Which orbitals need the T2′ condition

Example 1: the methyleneamidogen radical, in 6-31G

The methyleneamidogen radical (CH₂N, SMILES C=[N]). Its nuclei are fixed at these points, in Å:
C 0 0 −0.485
N 0 0 0.729
H3 0 −0.911 −1.097
H4 0 0.911 −1.097
We keep 11 electrons in 20 localized ROHF/6-31G orbitals of the doublet, and freeze 4 core electrons. Filled in Hartree–Fock: 1 = σ(C–N), 2 = πx(C–N), 3 = σ(C–H3), 4 = σ(C–H4), 5 = sp(N). Half filled: 6 = py(N). Empty: 7 = σ*(C–N), 8 = πx*(C–N), 9 = σ*(C–H3), 10 = σ*(C–H4). Outer (empty, and beyond the valence shells): 11–14 = s, px, py, pz on C; 15–18 = s, px, py, pz on N; 19 = s on H3; 20 = s on H4.

H is the Hamiltonian in these orbitals, defined by its integrals rounded to doubles, and E₀ is its lowest doublet energy, in this finite basis and not the continuum. Energies are in millihartree, measured from the Hartree–Fock energy, rounded to −93.37751 hartree. Hartree–Fock means the solution that our iterations reach, which need not be the lowest. Bounds are proved, rounding errors included, and other numbers are only computed. The bounds are rounded outwards, and the windows between them come from the printed numbers, as do percentages. A solve can stop short of its optimum, usually by under 0.1 millihartree, so two solves of the same program can differ slightly.

A lower bound L comes from a semidefinite program that writes H − L as a sum of squares, plus terms that vanish at this electron number and spin. The P, Q and G conditions supply the squares O†O in which O is a sum of terms a_p a_q (P), of terms a†_p a†_q (Q), or of terms a†_p a_q and a constant (G). The T2′ condition supplies (C + u)†(C + u) + (C + v)(C + v)†, whose three-body parts cancel. Here C is a sum of cubic terms a†_p a_q a_r, and u and v are sums of single annihilators. We take the state with S_z = S, and use the terms of T2′ that change S_z by ½. The dual program minimizes the energy over one- and two-electron density matrices that give the vanishing terms a zero mean and no allowed square a negative one. No real state need have these relaxed density matrices. A square's mean is a quadratic form in its coefficients, so each condition says that this form's matrix has no negative eigenvalue. To write it, we normal-order the terms with respect to Hartree–Fock, and count distinct products of spin-orbital operators as orthonormal.

An upper bound comes from a trial state, for which we try two or more choices of orbitals and starting point, suggested by a rough solve with T2′, and keep the most promising. Apart from the bound, we compute the state's second-order perturbation correction, from a random sample of its terms if there are too many to sum.

A selected-CI trial state of about 1 million determinants in localized orbitals gives E₀ ≤ −203.7, and second-order perturbation theory would lower its energy by 0.21. P, Q and G give E₀ ≥ −257.4, so the window between the bounds is 53.7 wide.

The whole T2′ matrix has rows for 20³ = 8000 index triples pqr. It gives E₀ ≥ −205.6, a window of 1.9. To see which orbitals it needs, we now allow only the triples with all three indices in a set A, and let u and v range over all orbitals. Each round tries adding each group of orbitals to A, and keeps the change that gains most. Where two tries are the same up to symmetry, we may solve just one. We stop once we have 94% of the whole matrix's gain or 70% of its triples, or when only one group is left. A group's change in occupation is the sum of |occupation − Hartree–Fock occupation| over its orbitals.
group | orbitals | change in occupation in the trial state | in the relaxed density matrices of P, Q and G
σ(C–N) | 1, 7 | 0.044 | 0.057
πx(C–N) | 2, 8 | 0.184 | 0.228
σ(C–H3) | 3, 9 | 0.061 | 0.082
σ(C–H4) | 4, 10 | 0.061 | 0.082
sp(N) | 5 | 0.025 | 0.048
py(N) | 6 | 0.001 | 0.004
outer s(C) | 11 | 0.003 | 0.005
outer p(C) | 12–14 | 0.013 | 0.021
outer s(N) | 15 | 0.007 | 0.010
outer p(N) | 16–18 | 0.020 | 0.029
outer(H3) | 19 | 0.003 | 0.004
outer(H4) | 20 | 0.003 | 0.004

Before trying a change, we find the lowest and the fifth-lowest eigenvalue of the enlarged T2′ matrix at the present relaxed density matrices, in thousandths. A negative eigenvalue is a violation, and any above −0.05 is shown as 0. We also find the excess pair energy: how much lower the relaxed density matrices put the mean of H's double excitations ij → ab, from occupied to empty orbitals, than the trial state does. It counts the excitations whose four indices would contain an allowed triple for the first time. We leave it out where it is negligible for every change, and altogether if the relaxed one-electron density matrix, with either none or all of the triples, is far from the trial state's.

We start with πx(C–N) and σ(C–H4), where the trial state changes the occupations most. That allows 4³ = 64 triples and gives E₀ ≥ −257.4, a window of 53.7.

Round 1, with A = {2, 4, 8, 10}.
change | new triples | lowest eigenvalue | fifth | excess pair energy
σ(C–N) | 152 | −2.7 | −2.3 | 10.9
σ(C–H3) | 152 | −5.7 | −4.3 | 9.2
sp(N) | 61 | −2.5 | −1.2 | 3.9
py(N) | 61 | −4.7 | −3.3 | 1.0
outer s(C) | 61 | −0.4 | −0.1 | 0.9
outer p(C) | 279 | −1.0 | −0.4 | 2.3
outer s(N) | 61 | −0.2 | 0 | 0.1
outer p(N) | 279 | −1.1 | −0.4 | 1.5
outer(H3) | 61 | −0.2 | 0 | 0.1
outer(H4) | 61 | −0.3 | 0 | 0.6
Gains (here and below, from the unrounded bounds), largest first: σ(C–H3) 1.0, py(N) 0.48, σ(C–N) 0.47, sp(N) 0.08, outer p(C) 0.07, outer p(N) 0.06, outer s(C) 0.02, outer(H4) 0.02, outer s(N) 0.01, outer(H3) 0.01.
We add σ(C–H3), which allows 6³ = 216 triples and gives E₀ ≥ −256.4, a window of 52.7.

Round 2, with A = {2–4, 8–10}.
change | new triples | lowest eigenvalue | fifth | excess pair energy
σ(C–N) | 296 | −8.6 | −5.4 | 11.5
sp(N) | 127 | −7.4 | −3.6 | 4.1
py(N) | 127 | −7.5 | −5.0 | 0.5
outer s(C) | 127 | −1.2 | −0.4 | 1.8
outer p(C) | 513 | −2.7 | −1.7 | 4.0
outer s(N) | 127 | −0.4 | −0.2 | 0.2
outer p(N) | 513 | −2.0 | −1.3 | 1.6
outer(H3) | 127 | −0.9 | −0.4 | 0.7
outer(H4) | 127 | −0.9 | −0.4 | 0.7
Gains, largest first: σ(C–N) 3.9, py(N) 1.9, outer p(C) 1.2, sp(N) 0.79, outer p(N) 0.49, outer s(C) 0.32, outer(H3) 0.25, outer(H4) 0.25, outer s(N) 0.08.
We add σ(C–N), which allows 8³ = 512 triples and gives E₀ ≥ −252.5, a window of 48.8.

Round 3, with A = {1–4, 7–10}.
change | new triples | lowest eigenvalue | fifth | excess pair energy
sp(N) | 217 | −8.7 | −5.3 | 3.7
py(N) | 217 | −9.5 | −6.0 | 1.8
outer s(C) | 217 | −1.7 | −0.9 | 2.5
outer p(C) | 819 | −3.8 | −2.6 | 5.1
outer s(N) | 217 | −1.1 | −0.7 | 0.5
outer p(N) | 819 | −3.1 | −2.3 | 4.5
outer(H3) | 217 | −1.3 | −0.6 | 0.7
outer(H4) | 217 | −1.3 | −0.6 | 0.7
Gains, largest first: py(N) 4.4, outer p(C) 4.1, sp(N) 3.8, outer p(N) 2.9, outer s(C) 1.2, outer(H3) 0.65, outer(H4) 0.65, outer s(N) 0.56.
We add py(N), which allows 9³ = 729 triples and gives E₀ ≥ −248.1, a window of 44.4.

Round 4, with A = {1–4, 6–10}.
change | new triples | lowest eigenvalue | fifth | excess pair energy
sp(N) | 271 | −9.7 | −7.5 | 3.8
outer s(C) | 271 | −1.8 | −1.0 | 2.5
outer p(C) | 999 | −4.0 | −3.4 | 5.2
outer s(N) | 271 | −1.3 | −1.0 | 0.7
outer p(N) | 999 | −4.5 | −3.0 | 4.7
outer(H3) | 271 | −1.7 | −0.9 | 0.8
outer(H4) | 271 | −1.7 | −0.9 | 0.8
Gains, largest first: sp(N) 6.9, outer p(C) 5.9, outer p(N) 4.9, outer s(C) 1.6, outer(H3) 1.1, outer(H4) 1.1, outer s(N) 0.93.
We add sp(N), which allows 10³ = 1000 triples and gives E₀ ≥ −241.3, a window of 37.6.

Round 5, with A = {1–10}.
change | new triples | lowest eigenvalue | fifth | excess pair energy
outer s(C) | 331 | −1.6 | −1.2 | 2.5
outer p(C) | 1197 | −3.9 | −3.7 | 5.1
outer s(N) | 331 | −2.4 | −1.7 | 3.6
outer p(N) | 1197 | −5.9 | −4.1 | 5.9
outer(H3) | 331 | −1.7 | −0.8 | 0.7
outer(H4) | 331 | −1.7 | −0.8 | 0.7
Gains, largest first: outer p(C) 8.4, outer p(N) 8.3, outer s(N) 2.7, outer s(C) 2.2, outer(H3) 1.2, outer(H4) 1.2.
We add outer p(C), which allows 13³ = 2197 triples and gives E₀ ≥ −232.8, a window of 29.1.

Round 6, with A = {1–10, 12–14}.
change | new triples | lowest eigenvalue | fifth | excess pair energy
outer s(C) | 547 | −2.1 | −1.2 | 1.5
outer s(N) | 547 | −2.3 | −1.6 | 3.0
outer p(N) | 1899 | −5.6 | −3.9 | 5.6
outer(H3) | 547 | −2.0 | −0.8 | 0.6
outer(H4) | 547 | −2.0 | −0.8 | 0.6
Gains, largest first: outer p(N) 9.9, outer s(C) 3.8, outer s(N) 3.5, outer(H3) 1.8, outer(H4) 1.8.
We add outer p(N), which allows 16³ = 4096 triples and gives E₀ ≥ −222.9, a window of 19.2.

Round 7, with A = {1–10, 12–14, 16–18}.
change | new triples | lowest eigenvalue | fifth | excess pair energy
outer s(C) | 817 | −2.1 | −1.2 | 1.3
outer s(N) | 817 | −3.5 | −2.0 | 1.8
outer(H3) | 817 | −1.8 | −0.7 | 0.6
outer(H4) | 817 | −1.8 | −0.7 | 0.6
Gains, largest first: outer s(N) 7.8, outer s(C) 4.5, outer(H3) 2.1, outer(H4) 2.1.
We add outer s(N), which allows 17³ = 4913 triples and gives E₀ ≥ −215.1, a window of 11.4.

Round 8, with A = {1–10, 12–18}.
change | new triples | lowest eigenvalue | fifth | excess pair energy
outer s(C) | 919 | −1.9 | −1.3 | 1.0
outer(H3) | 919 | −1.5 | −0.7 | 0.6
outer(H4) | 919 | −1.5 | −0.7 | 0.6
Gains, largest first: outer s(C) 4.8, outer(H3) 2.1, outer(H4) 2.1.
We add outer s(C), which allows 18³ = 5832 triples and gives E₀ ≥ −210.3, a window of 6.6.

So 73% of the triples gain 47.1 of the possible 51.8, or 91%.

Example 2: the radical C₂H₄NO (SMILES C=C([NH])O), in the valence orbitals of 6-31G

The definitions and methods carry over from above, with every symbol now referring to this example.

The radical C₂H₄NO (SMILES C=C([NH])O, with its heavy atoms numbered from the left). Its nuclei are fixed at these points, in Å:
C1 0.376 −1.343 0
C2 −0.05 −0.01 0
N −1.275 0.423 0
O 0.921 0.925 0
H5 −0.34 −2.144 0
H6 1.424 −1.575 0
H7 −1.974 −0.311 0
H8 0.492 1.792 0
We keep 23 electrons in 20 localized ROHF/6-31G valence orbitals of the doublet, freeze 8 core electrons and leave out everything beyond the span of the intrinsic atomic orbitals (built on a minimal ANO-RCC basis). Filled in Hartree–Fock: 1 = σ(C1–C2), 2 = σ(C1–H5), 3 = σ(C1–H6), 4 = σ(C2–N), 5 = π(C2–N), 6 = σ(C2–O), 7 = sp(N), 8 = σ(N–H7), 9 = sp(O), 10 = p(O), 11 = σ(O–H8). Half filled: 12 = p(C1) − p(N). Empty: 13 = σ*(C1–C2), 14 = σ*(C1–H5), 15 = σ*(C1–H6), 16 = σ*(C2–N), 17 = π*(C2–N), 18 = σ*(C2–O), 19 = σ*(N–H7), 20 = σ*(O–H8).

Energies are in millihartree, measured from the Hartree–Fock energy, rounded to −207.22479 hartree.

A selected-CI trial state of about 500,000 determinants in localized orbitals gives E₀ ≤ −230.3, and second-order perturbation theory would lower its energy by 0.75. P, Q and G give E₀ ≥ −306.2, so the window between the bounds is 75.9 wide.

The whole T2′ matrix has rows for 20³ = 8000 index triples pqr. It gives E₀ ≥ −233.4, a window of 3.1. To see which orbitals it needs, we now allow only the triples with all three indices in a set A, and let u and v range over all orbitals.
group | orbitals | change in occupation in the trial state | in the relaxed density matrices of P, Q and G
σ(C1–C2) | 1, 13 | 0.042 | 0.064
σ(C1–H5) | 2, 14 | 0.044 | 0.061
σ(C1–H6) | 3, 15 | 0.044 | 0.061
σ(C2–N) | 4, 16 | 0.045 | 0.061
π(C2–N) | 5, 17 | 0.181 | 0.232
σ(C2–O) | 6, 18 | 0.050 | 0.067
sp(N) | 7 | 0.009 | 0.030
σ(N–H7) | 8, 19 | 0.047 | 0.062
sp(O) | 9 | 0.005 | 0.012
p(O) | 10 | 0.012 | 0.028
σ(O–H8) | 11, 20 | 0.045 | 0.059
mixed(12) | 12 | 0.020 | 0.049

We start with π(C2–N) and σ(C2–O), where the trial state changes the occupations most. That allows 4³ = 64 triples and gives E₀ ≥ −306.2, a window of 75.9.

Round 1, with A = {5, 6, 17, 18}.
change | new triples | lowest eigenvalue | fifth | excess pair energy
σ(C1–C2) | 152 | −3.5 | −2.6 | 11.6
σ(C1–H5) | 152 | −2.0 | −1.7 | 4.1
σ(C1–H6) | 152 | −1.5 | −1.1 | 3.9
σ(C2–N) | 152 | −4.2 | −2.2 | 10.8
sp(N) | 61 | −0.7 | −0.2 | 2.4
σ(N–H7) | 152 | −5.3 | −3.9 | 5.1
sp(O) | 61 | −0.6 | −0.1 | 1.5
p(O) | 61 | −1.6 | −0.4 | 1.6
σ(O–H8) | 152 | −4.5 | −3.7 | 4.6
mixed(12) | 61 | −1.5 | −1.1 | 0.9
Gains (here and below, from the unrounded bounds), largest first: σ(C2–N) 0.76, σ(N–H7) 0.68, σ(O–H8) 0.60, σ(C1–C2) 0.57, mixed(12) 0.03, σ(C1–H6) 0.02, sp(N) 0.02, p(O) 0.02, σ(C1–H5) 0.01, sp(O) 0.01.
We add σ(C2–N), which allows 6³ = 216 triples and gives E₀ ≥ −305.4, a window of 75.1.

Round 2, with A = {4–6, 16–18}.
change | new triples | lowest eigenvalue | fifth | excess pair energy
σ(C1–C2) | 296 | −10.9 | −6.8 | 12.8
σ(C1–H5) | 296 | −3.7 | −2.3 | 4.7
σ(C1–H6) | 296 | −3.8 | −2.4 | 4.6
sp(N) | 127 | −2.6 | −1.9 | 5.1
σ(N–H7) | 296 | −9.8 | −6.2 | 7.6
sp(O) | 127 | −1.9 | −1.0 | 1.9
p(O) | 127 | −2.1 | −1.4 | 2.2
σ(O–H8) | 296 | −6.8 | −3.9 | 5.3
mixed(12) | 127 | −3.4 | −2.7 | 1.4
Gains, largest first: σ(C1–C2) 5.0, σ(N–H7) 3.7, σ(O–H8) 1.4, sp(N) 1.1, mixed(12) 0.61, sp(O) 0.49, σ(C1–H6) 0.42, p(O) 0.36, σ(C1–H5) 0.35.
We add σ(C1–C2), which allows 8³ = 512 triples and gives E₀ ≥ −300.4, a window of 70.1.

Round 3, with A = {1, 4–6, 13, 16–18}.
change | new triples | lowest eigenvalue | fifth | excess pair energy
σ(C1–H5) | 488 | −11.1 | −5.9 | 9.2
σ(C1–H6) | 488 | −11.2 | −5.9 | 9.2
sp(N) | 217 | −5.2 | −3.2 | 5.2
σ(N–H7) | 488 | −12.7 | −8.1 | 7.9
sp(O) | 217 | −2.3 | −1.3 | 2.2
p(O) | 217 | −4.1 | −2.3 | 2.6
σ(O–H8) | 488 | −10.9 | −6.4 | 5.8
mixed(12) | 217 | −6.9 | −5.1 | 2.4
Gains, largest first: σ(N–H7) 6.3, σ(C1–H6) 3.8, σ(C1–H5) 3.7, σ(O–H8) 3.5, sp(N) 3.1, mixed(12) 2.9, p(O) 1.3, sp(O) 1.2.
We add σ(N–H7), which allows 10³ = 1000 triples and gives E₀ ≥ −294.1, a window of 63.8.

Round 4, with A = {1, 4–6, 8, 13, 16–19}.
change | new triples | lowest eigenvalue | fifth | excess pair energy
σ(C1–H5) | 728 | −14.3 | −6.8 | 9.4
σ(C1–H6) | 728 | −13.6 | −7.0 | 9.3
sp(N) | 331 | −6.6 | −4.6 | 3.7
sp(O) | 331 | −3.1 | −1.8 | 2.3
p(O) | 331 | −4.9 | −2.6 | 2.7
σ(O–H8) | 728 | −13.2 | −7.4 | 6.1
mixed(12) | 331 | −8.5 | −5.7 | 2.3
Gains, largest first: sp(N) 7.5, σ(O–H8) 5.1, σ(C1–H5) 4.9, σ(C1–H6) 4.9, mixed(12) 4.5, sp(O) 2.0, p(O) 2.0.
We add sp(N), which allows 11³ = 1331 triples and gives E₀ ≥ −286.6, a window of 56.3.

Round 5, with A = {1, 4–8, 13, 16–19}.
change | new triples | lowest eigenvalue | fifth | excess pair energy
σ(C1–H5) | 866 | −15.6 | −7.4 | 9.4
σ(C1–H6) | 866 | −15.3 | −7.7 | 9.4
sp(O) | 397 | −3.1 | −1.9 | 2.3
p(O) | 397 | −6.0 | −2.8 | 2.9
σ(O–H8) | 866 | −15.2 | −8.0 | 5.7
mixed(12) | 397 | −9.7 | −5.8 | 2.2
Gains, largest first: σ(O–H8) 6.1, σ(C1–H6) 5.9, σ(C1–H5) 5.5, mixed(12) 5.5, p(O) 2.6, sp(O) 2.5.
We add σ(O–H8), which allows 13³ = 2197 triples and gives E₀ ≥ −280.6, a window of 50.3.

Round 6, with A = {1, 4–8, 11, 13, 16–20}.
change | new triples | lowest eigenvalue | fifth | excess pair energy
σ(C1–H5) | 1178 | −18.0 | −8.3 | 9.5
σ(C1–H6) | 1178 | −17.1 | −8.5 | 9.4
sp(O) | 547 | −3.5 | −2.6 | 2.2
p(O) | 547 | −6.4 | −3.4 | 2.5
mixed(12) | 547 | −9.6 | −6.0 | 2.1
Gains, largest first: σ(C1–H6) 6.9, σ(C1–H5) 6.8, mixed(12) 6.2, p(O) 4.5, sp(O) 4.4.
We add σ(C1–H6), which allows 15³ = 3375 triples and gives E₀ ≥ −273.7, a window of 43.4.

Round 7, with A = {1, 3–8, 11, 13, 15–20}.
change | new triples | lowest eigenvalue | fifth | excess pair energy
σ(C1–H5) | 1538 | −19.5 | −11.6 | 7.5
sp(O) | 721 | −3.4 | −2.7 | 2.2
p(O) | 721 | −6.4 | −3.4 | 2.5
mixed(12) | 721 | −10.6 | −7.4 | 1.8
Gains, largest first: σ(C1–H5) 16.0, mixed(12) 8.9, p(O) 4.9, sp(O) 4.8.
We add σ(C1–H5), which allows 17³ = 4913 triples and gives E₀ ≥ −257.7, a window of 27.4.

Round 8, with A = {1–8, 11, 13–20}.
change | new triples | lowest eigenvalue | fifth | excess pair energy
sp(O) | 919 | −3.3 | −2.6 | 2.0
p(O) | 919 | −6.3 | −3.6 | 2.3
mixed(12) | 919 | −12.2 | −7.5 | 0.6
Gains, largest first: mixed(12) 12.7, p(O) 5.5, sp(O) 5.4.
We add mixed(12), which allows 18³ = 5832 triples and gives E₀ ≥ −245.0, a window of 14.7.

So 73% of the triples gain 61.2 of the possible 72.8, or 84%.

Example 3: CrCN with its Cr–C bond stretched to 3.30 Å (sextet), in def2-SVP

The definitions and methods carry over from above, with every symbol now referring to this example.

CrCN, with its Cr–C bond stretched from 1.97 to 3.30 Å. Its nuclei are fixed at these points, in Å:
Cr 0 0 −1.381
C 0 0 1.919
N 0 0 3.089
We keep 15 electrons in 48 localized ROHF/def2-SVP orbitals of the sextet, and freeze 22 core electrons. Filled in Hartree–Fock: 1 = sp(C), 2 = σ(C–N), 3 = πx(C–N), 4 = πy(C–N), 5 = sp(N). Half filled: 6 = dxy(Cr), 7 = dx²−y²(Cr), 8 = dyz(Cr), 9 = dxz(Cr), 10 = dz²(Cr). Empty: 11 = s(Cr), 12 = σ*(C–N), 13 = πx*(C–N), 14 = πy*(C–N). Outer (empty, and beyond the valence shells): 15–30 = s, px, py, pz, dxy, dyz, dz², dxz, dx²−y², f−3, f−2, f−1, f+0, f+1, f+2, f+3 on Cr; 31–39 = s, px, py, pz, dxy, dyz, dz², dxz, dx²−y² on C; 40–48 = s, px, py, pz, dxy, dyz, dz², dxz, dx²−y² on N.

H is the Hamiltonian in these orbitals, defined by its integrals rounded to doubles, and E₀ is its lowest sextet energy, in this finite basis and not the continuum. Energies are in millihartree, measured from the Hartree–Fock energy, rounded to −1135.37074 hartree.

A selected-CI trial state of about 1 million determinants in localized orbitals gives E₀ ≤ −350.5, and second-order perturbation theory would lower its energy by 8.7. P, Q and G give E₀ ≥ −449.6, so the window between the bounds is 99.1 wide.

The whole T2′ matrix has rows for 48³ = 110592 index triples pqr. It gives E₀ ≥ −365.8, a window of 15.3. To see which orbitals it needs, we now allow only the triples with all three indices in a set A, and let u and v range over all orbitals. Each round tries adding each group of orbitals to A, and also loosening the rule so that a triple needs one index fewer in A, and keeps the change that gains most per new triple. Where two tries are the same up to symmetry, we may solve just one.
group | orbitals | change in occupation in the trial state | in the relaxed density matrices of P, Q and G
sp(C) | 1 | 0.068 | 0.200
σ(C–N) | 2, 12 | 0.044 | 0.072
πx(C–N) | 3, 13 | 0.152 | 0.278
πy(C–N) | 4, 14 | 0.152 | 0.278
sp(N) | 5 | 0.035 | 0.121
dxy(Cr) | 6 | 0.008 | 0.041
dx²−y²(Cr) | 7 | 0.008 | 0.041
dyz(Cr) | 8 | 0.008 | 0.047
dxz(Cr) | 9 | 0.008 | 0.047
dz²(Cr) | 10 | 0.008 | 0.068
s(Cr) | 11 | 0.035 | 0.476
outer(Cr) | 15–30 | 0.044 | 0.086
outer(C) | 31–39 | 0.040 | 0.064
outer(N) | 40–48 | 0.043 | 0.063

We start with πx(C–N) and πy(C–N), where the trial state changes the occupations most. That allows 4³ = 64 triples and gives E₀ ≥ −448.4, a window of 97.9.

Round 1, with A = {3, 4, 13, 14}.
change | new triples | lowest eigenvalue | fifth
sp(C) | 61 | −6.5 | −5.0
σ(C–N) | 152 | −3.4 | −2.4
sp(N) | 61 | −2.3 | −1.8
dxy(Cr) | 61 | 0 | 0
dx²−y²(Cr) | 61 | 0 | 0
dyz(Cr) | 61 | −0.2 | −0.2
dxz(Cr) | 61 | −0.3 | −0.2
dz²(Cr) | 61 | 0 | 0
s(Cr) | 61 | −1.8 | 0
outer(Cr) | 7936 | −1.9 | −1.8
outer(C) | 2133 | −2.3 | −1.7
outer(N) | 2133 | −2.6 | −2.1
looser rule | 2112 | −19.1 | −10.7
Gains (here and below, from the unrounded bounds), largest first: looser rule 2.7, outer(N) 1.3, outer(C) 0.66, σ(C–N) 0.47, sp(C) 0.44, sp(N) 0.09, outer(Cr) 0.04, dxy(Cr) 0.02, dx²−y²(Cr) 0.02, s(Cr) 0.02, dyz(Cr) 0.01, dxz(Cr) 0.01, dz²(Cr) 0.01.
We add sp(C), which allows 5³ = 125 triples and gives E₀ ≥ −447.9, a window of 97.4.

Round 2, with A = {1, 3, 4, 13, 14}.
change | new triples | lowest eigenvalue | fifth
σ(C–N) | 218 | −7.0 | −5.0
sp(N) | 91 | −7.7 | −7.4
dxy(Cr) | 91 | −0.3 | 0
dx²−y²(Cr) | 91 | −0.3 | 0
dyz(Cr) | 91 | −1.3 | −0.2
dxz(Cr) | 91 | −1.3 | −0.2
dz²(Cr) | 91 | −0.8 | −0.4
s(Cr) | 91 | −9.2 | −3.8
outer(Cr) | 9136 | −5.8 | −3.5
outer(C) | 2619 | −4.6 | −3.6
outer(N) | 2619 | −3.9 | −2.7
looser rule | 3225 | −22.0 | −12.1
Gains, largest first: looser rule 8.0, outer(C) 2.2, outer(N) 1.9, σ(C–N) 1.6, sp(N) 1.5, s(Cr) 0.42, outer(Cr) 0.33, dyz(Cr) 0.03, dxz(Cr) 0.03, dz²(Cr) 0.03, dxy(Cr) 0.01, dx²−y²(Cr) 0.01.
We add sp(N), which allows 6³ = 216 triples and gives E₀ ≥ −446.5, a window of 96.0.

Round 3, with A = {1, 3–5, 13, 14}.
change | new triples | lowest eigenvalue | fifth
σ(C–N) | 296 | −10.2 | −7.3
dxy(Cr) | 127 | −0.3 | −0.1
dx²−y²(Cr) | 127 | −0.3 | −0.1
dyz(Cr) | 127 | −1.5 | −0.2
dxz(Cr) | 127 | −1.5 | −0.2
dz²(Cr) | 127 | −0.8 | −0.6
s(Cr) | 127 | −11.2 | −4.5
outer(Cr) | 10432 | −5.0 | −2.7
outer(C) | 3159 | −5.7 | −4.1
outer(N) | 3159 | −8.0 | −5.1
looser rule | 4536 | −22.0 | −14.0
Gains, largest first: looser rule 16.0, outer(N) 5.8, σ(C–N) 3.6, outer(C) 3.1, s(Cr) 0.70, outer(Cr) 0.41, dz²(Cr) 0.03, dyz(Cr) 0.02, dxz(Cr) 0.02, dxy(Cr) 0.01, dx²−y²(Cr) 0.01.
We add σ(C–N), which allows 8³ = 512 triples and gives E₀ ≥ −442.8, a window of 92.3.

Round 4, with A = {1–5, 12–14}.
change | new triples | lowest eigenvalue | fifth
dxy(Cr) | 217 | −0.8 | −0.1
dx²−y²(Cr) | 217 | −0.8 | −0.1
dyz(Cr) | 217 | −1.8 | −0.3
dxz(Cr) | 217 | −1.8 | −0.3
dz²(Cr) | 217 | −1.7 | −0.9
s(Cr) | 217 | −13.6 | −6.5
outer(Cr) | 13312 | −5.2 | −3.8
outer(C) | 4401 | −9.1 | −4.8
outer(N) | 4401 | −12.8 | −6.3
looser rule | 7680 | −23.0 | −14.6
Gains, largest first: looser rule 49.4, outer(N) 22.8, outer(C) 12.8, s(Cr) 1.4, outer(Cr) 0.74, dz²(Cr) 0.06, dyz(Cr) 0.02, dxz(Cr) 0.02, dxy(Cr) 0.00, dx²−y²(Cr) 0.00.
We add s(Cr), which allows 9³ = 729 triples and gives E₀ ≥ −441.5, a window of 91.0.

Round 5, with A = {1–5, 11–14}.
change | new triples | lowest eigenvalue | fifth
dxy(Cr) | 271 | −1.1 | −0.5
dx²−y²(Cr) | 271 | −1.1 | −0.5
dyz(Cr) | 271 | −4.4 | −1.3
dxz(Cr) | 271 | −4.4 | −1.3
dz²(Cr) | 271 | −4.8 | −2.6
outer(Cr) | 14896 | −6.8 | −6.0
outer(C) | 5103 | −12.7 | −6.2
outer(N) | 5103 | −13.4 | −6.5
looser rule | 9477 | −23.4 | −15.9
Gains, largest first: looser rule 51.8, outer(N) 24.3, outer(C) 16.2, outer(Cr) 1.4, dz²(Cr) 0.17, dyz(Cr) 0.08, dxz(Cr) 0.08, dxy(Cr) 0.02, dx²−y²(Cr) 0.02.
We loosen the rule to at least two indices in A, which allows 9³ + 3·9²·39 = 10206 triples and gives E₀ ≥ −389.6, a window of 39.1.

Round 6, with A = {1–5, 11–14}.
change | new triples | lowest eigenvalue | fifth
dxy(Cr) | 2194 | −2.5 | −1.1
dx²−y²(Cr) | 2194 | −2.5 | −1.1
dyz(Cr) | 2194 | −4.9 | −2.2
dxz(Cr) | 2194 | −4.9 | −2.2
dz²(Cr) | 2194 | −4.1 | −2.6
outer(Cr) | 48544 | −5.8 | −5.0
outer(C) | 24786 | −4.3 | −3.4
outer(N) | 24786 | −4.3 | −3.2
looser rule | 41067 | −14.2 | −11.3
Gains, largest first: looser rule 16.5, outer(N) 10.1, outer(C) 9.6, outer(Cr) 4.9, dz²(Cr) 0.52, dyz(Cr) 0.33, dxz(Cr) 0.33, dxy(Cr) 0.14, dx²−y²(Cr) 0.14.
We add outer(N), which allows 18³ + 3·18²·30 = 34992 triples and gives E₀ ≥ −379.6, a window of 29.1.

Round 7, with A = {1–5, 11–14, 40–48}.
change | new triples | lowest eigenvalue | fifth
dxy(Cr) | 3274 | −1.8 | −1.0
dx²−y²(Cr) | 3274 | −1.8 | −1.0
dyz(Cr) | 3274 | −3.8 | −1.5
dxz(Cr) | 3274 | −3.8 | −1.5
dz²(Cr) | 3274 | −3.0 | −1.3
outer(Cr) | 52864 | −5.2 | −4.2
outer(C) | 30618 | −2.9 | −1.6
looser rule | 48600 | −11.7 | −8.2
Gains, largest first: looser rule 7.6, outer(C) 5.4, outer(Cr) 4.8, dz²(Cr) 0.46, dyz(Cr) 0.30, dxz(Cr) 0.30, dxy(Cr) 0.13, dx²−y²(Cr) 0.13.
We add outer(C), which allows 27³ + 3·27²·21 = 65610 triples and gives E₀ ≥ −374.2, a window of 23.7.

Round 8, with A = {1–5, 11–14, 31–48}.
change | new triples | lowest eigenvalue | fifth
dxy(Cr) | 3382 | −1.2 | −0.8
dx²−y²(Cr) | 3382 | −1.2 | −0.8
dyz(Cr) | 3382 | −1.8 | −0.9
dxz(Cr) | 3382 | −1.9 | −0.9
dz²(Cr) | 3382 | −2.2 | −0.9
outer(Cr) | 41632 | −5.6 | −3.9
looser rule | 35721 | −8.7 | −4.9
Gains, largest first: outer(Cr) 5.3, looser rule 2.8, dz²(Cr) 0.27, dyz(Cr) 0.26, dxz(Cr) 0.26, dxy(Cr) 0.12, dx²−y²(Cr) 0.12.
We add outer(Cr), which allows 43³ + 3·43²·5 = 107242 triples and gives E₀ ≥ −368.9, a window of 18.4.

So 97% of the triples gain 80.7 of the possible 83.8, or 96%.